Frustrating spins 1/2 on a polyhedron of 6 triangles and 6 quadrilaterals

All 11 sites have spin s = 1/2. H = Σ J Sᵢ·Sⱼ over 21 bonds:
J = 3 on 1–6, 1–10, 5–6, 5–8, 6–7, 7–8, 7–10, 8–11, 10–11
J = 1 on 2–3, 2–6, 2–10, 3–4, 3–9, 4–6, 4–8, 8–9, 9–10
J = x on 1–2, 4–5, 9–11
As x rises from 0, bound the first point x* at which the ground state's total spin changes.

Bounds are rounded outwards (lower ones down, upper ones up), and the intercepts and slopes of the states' lines are rounded up. Percentages come from the printed bounds.

Write H = A + xB. For x ≤ 0, Lieb–Mattis applies to the sublattices {1,2,4,5,7,9,11} and {3,6,8,10}, of spins 7×1/2 = 7/2 and 4×1/2 = 2, so S = 3/2. Let E be the lowest energy with S = 3/2, and F that of the other 5 sectors. Certified diagonalization (<0.1 s) gives, at x = 0:
S | multiplets | energy ≥ | slope ⟨B⟩ ≤
1/2 | 132 | −11.847 | 0.196
3/2 | 165 | −13.046 | 0.616
5/2 | 110 | −11.167 | 0.669
7/2 | 44 | −6.518 | 0.641
9/2 | 10 | 0.223 | 0.707
The one sector left out has energy ≥ 8.999.

Split B into solvable pieces:
  S₁·S₂ ≥ −(1/2)×(1/2 + 1) = −0.75; likewise S₄·S₅ and S₉·S₁₁
So B ≥ −3×0.75 = −2.25. By Weyl, F ≥ −11.847 − 2.25x while E's state at x = 0 gives E ≤ −13.045 + 0.616x, so x* ≥ 1.198/2.866 ≥ 0.418.

E and F are concave, so they lie above their chords and below their states' lines ⟨A⟩ + x⟨B⟩. The spin holds while one of E's lines is under F's chords, and has changed once one of F's lines is under E's chords. A coarse scan first finds the spin changed at x = 1.5, so start there.
x = 1.5: E ≥ −12.225 with line −12.869 + 0.431x, and F ≥ −12.568 (S = 1/2) with line −11.446 − 0.747x.
  −12.869 + 0.431x minus F's chord is −1.022 at 0 and 0.3455 at 1.5, so x* ≥ 1.5×1.022/1.3675 ≥ 1.12.
  −11.446 − 0.747x minus E's chord is 1.6 at 0 and −0.3415 at 1.5, so x* ≤ 1.5×1.6/1.9415 ≤ 1.24.
x = 1.2: E ≥ −12.365 with line −12.96 + 0.498x, and F ≥ −12.357 (S = 1/2) with line −11.563 − 0.661x.
  [0, 1.2] is safe: at worst, at 1.2, −12.362 < −12.357.
  −12.96 + 0.498x minus F's chord is −0.0054 at 1.2 and 0.355 at 1.5, so x* ≥ 1.2 + 0.3×0.0054/0.3604 ≥ 1.2044.
  −11.563 − 0.661x minus E's chord is 0.0088 at 1.2 and −0.3295 at 1.5, so x* ≤ 1.2 + 0.3×0.0088/0.3383 ≤ 1.2079.

So 1.2044 ≤ x* ≤ 1.2079. The width is 0.29% of the lower end, and Weyl's bound reached 35% of that end. To first order in x, S = 1/2 would cross at (−11.847 + 13.046)/(0.616 − 0.196) ≈ 2.85. Classical spins start to cant near 1.50. Further diagonalization finds a ground state with S = 1/2 at x = 1.22, 1.5, 2, 3, 5 and 10.